Casimir bounds for spins 1/2 and 5/2 on a fan of 8 triangles

Sites 1, 2, 4, 5, 6, 8, 9 have spin s = 5/2; sites 3, 7, 10 have spin s = 1/2. H = Σ J Sᵢ·Sⱼ over 17 bonds:
J = 3 on 2–10, 3–4, 4–5, 4–10, 5–6, 6–7, 6–10, 8–10
J = 2 on 5–10
J = 1 on 1–2, 2–3, 3–10, 7–8, 7–10, 8–9
J = −1 on 1–10, 9–10
Bound E₀, the lowest of its 2,239,488 energies, by splitting H into solvable pieces.

Bounds are rounded outwards (lower ones down, upper ones up). Gaps, the slack and its shares come from the printed numbers.

If H is a sum of pieces, E₀ is at least the sum of their lowest eigenvalues. S(A) sums the spins on the sites A, so S(A)² = Σ s(s+1) + 2Σ Sᵢ·Sⱼ. Two such spins of sizes a and b, coupled to c (written a ⊗ b → c), have S(A)·S(B) = [c(c+1) − a(a+1) − b(b+1)]/2. Images are under (1 9)(2 8)(3 7)(4 6).

Minimizing each bond, E₀ ≥ −2×(5/2)×(5/2 + 1) − 2×(1/2)×(5/2) − 2×(1/2)×(5/2 + 1) − 6×3×(1/2)×(5/2 + 1) − 2×(1/2)×(1/2 + 1) − 2×3×(5/2)×(5/2 + 1) − 2×(1/2)×(5/2 + 1) = −112.5. That would need S₅·S(4,6,10) = −2×8.75 − 1.75 = −19.25, below its minimum −16.25.

A star is a site with some of its neighbours. A linear program shares the couplings among stars:
  S₁₀·S(2…6) ≥ −(1/2)×(21/2 + 1) = −5.75; likewise S₁₀·S(4…8)
  S₁₀·S(2,4,6,8) ≥ −(1/2)×(10 + 1) = −5.5
  S₂·S(1,3,10) ≥ −(5/2)×(7/2 + 1) = −11.25; likewise S₈·S(7,9,10)
  3 S₅·S(4,6) ≥ −3×(5/2)×(5 + 1) = −45
  −S₁·S₁₀ ≥ −(5/2)×(1/2) = −1.25; likewise S₉·S₁₀
  3 S₃·S₄ ≥ −3×(1/2)×(5/2 + 1) = −5.25; likewise S₆·S₇
Pairs in several pieces get their full J: 3×1 = 3 on 2–10, 4–10; 2×1 = 2 on 5–10 (and pairs equivalent by symmetry). So E₀ ≥ −2×5.75 − 5.5 − 2×11.25 − 45 − 2×1.25 − 2×5.25 = −97.5. No weights do better: ⟨Sᵢ·Sⱼ⟩ = −8.75 on 1–2, 8–9; 1.25 on 1–10, 9–10; −1.25 on 2–3, 2–10, 5–10, 7–8, 8–10; −1.75 on 3–4, 6–7; −0.25 on 3–10, 7–10; −7.5 on 4–5, 5–6; −1.5 on 4–10, 6–10 obeys all such inequalities at this energy. But it makes S(4,5,10)² = 18.25 + 2×(−7.5 − 1.5 − 1.25) = −2.25, below its minimum 0.75.

Adding triangles:
  S₁₀·S(2,3,4,6,7,8) ≥ −(1/2)×(11 + 1) = −6
  S₁₀·S(2,4,6,8) ≥ −(1/2)×(10 + 1) = −5.5
  S₂·S(1,3,10) ≥ −(5/2)×(7/2 + 1) = −11.25; likewise S₈·S(7,9,10)
  0.5 S(4,5,10)² ≥ 0.5×(1/2)×(3/2) = 0.375; likewise S(5,6,10)²
  2 S₅·S(4,6) ≥ −2×(5/2)×(5 + 1) = −30
  −S₁·S₁₀ ≥ −(5/2)×(1/2) = −1.25; likewise S₉·S₁₀
  3 S₃·S₄ ≥ −3×(1/2)×(5/2 + 1) = −5.25; likewise S₆·S₇
Pairs in several pieces get their full J: 3×1 = 3 on 2–10, 4–10; 2 + 1 = 3 on 4–5; 2×1 = 2 on 5–10 (and pairs equivalent by symmetry). Subtract the squares' s(s+1) terms, 1×0.75 + 2×8.75 = 18.25. So E₀ ≥ −6 − 5.5 − 2×11.25 + 2×0.375 − 30 − 2×1.25 − 2×5.25 − 18.25 = −94.5. Bicliques such as S(1,3)·S(2,10) gain nothing.

S(A)², S(B)² and S(A)·S(B) commute, so mixed pieces are solvable too, bonded or not:
  2 S₁₀·S(2,4,6,8) ≥ −2×(1/2)×(10 + 1) = −11
  S₂·S(1,3,10) + 0.2 S(1,3,10)² is least at 5/2 ⊗ 7/2 → 1: (−11.25) + 0.2×15.75 = −8.1 [2 images]
  S(4,6)·S(5,10) + S(5,10)² is least at 5 ⊗ 3 → 2: (−18) + 12 = −6
  −0.4 S₁·S(3,10) + 0.3 S(3,10)² is least at 5/2 ⊗ 1 → 7/2: −0.4×2.5 + 0.3×2 = −0.4 [2 images]
  2 S₅·S(4,6) ≥ −2×(5/2)×(5 + 1) = −30
  −S₁·S₁₀ ≥ −(5/2)×(1/2) = −1.25; likewise S₉·S₁₀
  3 S₃·S₄ ≥ −3×(1/2)×(5/2 + 1) = −5.25; likewise S₆·S₇
Pairs in several pieces get their full J: 0.4 − 0.4 = 0 on 1–3; 0.4 − 0.4 − 1 = −1 on 1–10; 2 + 1 = 3 on 2–10, 4–5, 4–10; 0.6 + 0.4 = 1 on 3–10 (and pairs equivalent by symmetry). Subtract the squares' s(s+1) terms, 3×0.75 + 1.4×8.75 = 14.5. So E₀ ≥ −11 − 2×8.1 − 6 − 2×0.4 − 30 − 2×1.25 − 2×5.25 − 14.5 = −91.5.

Any state's mean energy bounds E₀ from above. A collinear state with 2, 4, 6, 8 down frustrates 3–10, 5–10, 7–10 and gives −2×18.75 − 2×6.25 − 6×3.75 − 4×1.25 + 2×0.25 + 2.5 = −74.5. In a coupled state Sᵢ acts as gᵢS(A) (projection theorem), with g = 1 at first. Joining A to B adds the energy K times the product S(A)·S(B), where K = Σ J gᵢgⱼ over the bonds between them:
  Align S(1,9,10) to 11/2: g = 1/11 for s = 1/2 and 5/11 for s = 5/2, inner bonds −2×1×1.25 = −2.5.
  Align S(3,5) to 3: g = 1/6 for s = 1/2 and 5/6 for s = 5/2.
  Align S(4,6) to 5: g = 1/2.
  S(3,5) with S(4,6), 3 ⊗ 5 → 2: product (6 − 12 − 30)/2 = −18, K = 3×(1/6)×(1/2) + 2×3×(1/2)×(5/6) = 2.75, energy −49.5; g scales by (12 − 18)/6 = −1 and 2.
  S(3,4,5,6) with S₈, 2 ⊗ 5/2 → 9/2: product (24.75 − 6 − 8.75)/2 = 5, K = 0, energy 0; g scales by (6 + 5)/24.75 = 4/9 and 5/9.
  S(3,4,5,6,8) with S₇, 9/2 ⊗ 1/2 → 4: product (20 − 24.75 − 0.75)/2 = −2.75, K = 3×(4/9) + 1×(5/9) = 17/9, energy −187/36; g scales by (24.75 − 2.75)/20 = 11/10 and −1/10.
  S₂ with S(3…8), 5/2 ⊗ 4 → 13/2: product (48.75 − 8.75 − 20)/2 = 10, K = 1×(−11/135) = −11/135, energy −22/27; g scales by (8.75 + 10)/48.75 = 5/13 and 8/13.
  S(1,9,10) with S(2…8), 11/2 ⊗ 13/2 → 1: product (2 − 35.75 − 48.75)/2 = −41.25, K = 12772/19305, energy −3193/117.
So E₀ ≤ −2.5 − 49.5 − 187/36 − 22/27 − 3193/117 < −85.299, with S = 1.

method | certified E₀ | relative gap to −88.007
17 bonds | ≥ −112.500 | 28%
+ 532 stars | ≥ −97.500 | 11%
+ 8 triangles | ≥ −94.500 | 7.4%
+ 7 bicliques | ≥ −94.500 | 7.4%
11 pieces as above | ≥ −91.500 | 4.0%
SDP, ⟨O†O⟩ ≥ 0 for O linear in the spins (25 moments, <0.1 s) | ≥ −119.735 | 36%
SDP, O quadratic (491 moments, 0.3 s) | ≥ −88.163 | 0.18%
collinear | ≤ −74.500 | 15%
coupled | ≤ −85.299 | 3.1%
matrix-product state (80 multiplets kept, S = 1, 2 s) | ≤ −88.007 | 0

Uncertified ⟨Sᵢ·Sⱼ⟩, averaged over images, in the matrix-product state (coupled state in brackets): −8.07 (−7.13) on 1–2, 1.19 (1.25) on 1–10, −1.14 (−1.17) on 2–3, −1.34 (−1.43) on 2–10, −1.61 (−1.36) on 3–4, 0.23 (0.21) on 3–10, −7.45 (−7.50) on 4–5, −1.24 (−1.13) on 4–10, 1.07 (0.94) on 5–10. The last split's slack, −88.007 + 91.5 = 3.493, divides among its pieces by how far their means in that state (from unrounded correlations) exceed their minima:
piece | mean | minimum | share with images
S₂·S(1,3,10) + 0.2 S(1,3,10)² | −7.51 | −8.1 | 34%
3 S₃·S₄ | −4.84 | −5.25 | 23%
2 S₁₀·S(2,4,6,8) | −10.29 | −11 | 20%
S(4,6)·S(5,10) + S(5,10)² | −5.72 | −6 | 8%
2 S₅·S(4,6) | −29.78 | −30 | 6%
−0.4 S₁·S(3,10) + 0.3 S(3,10)² | −0.316 | −0.4 | 5%
−S₁·S₁₀ | −1.188 | −1.25 | 4%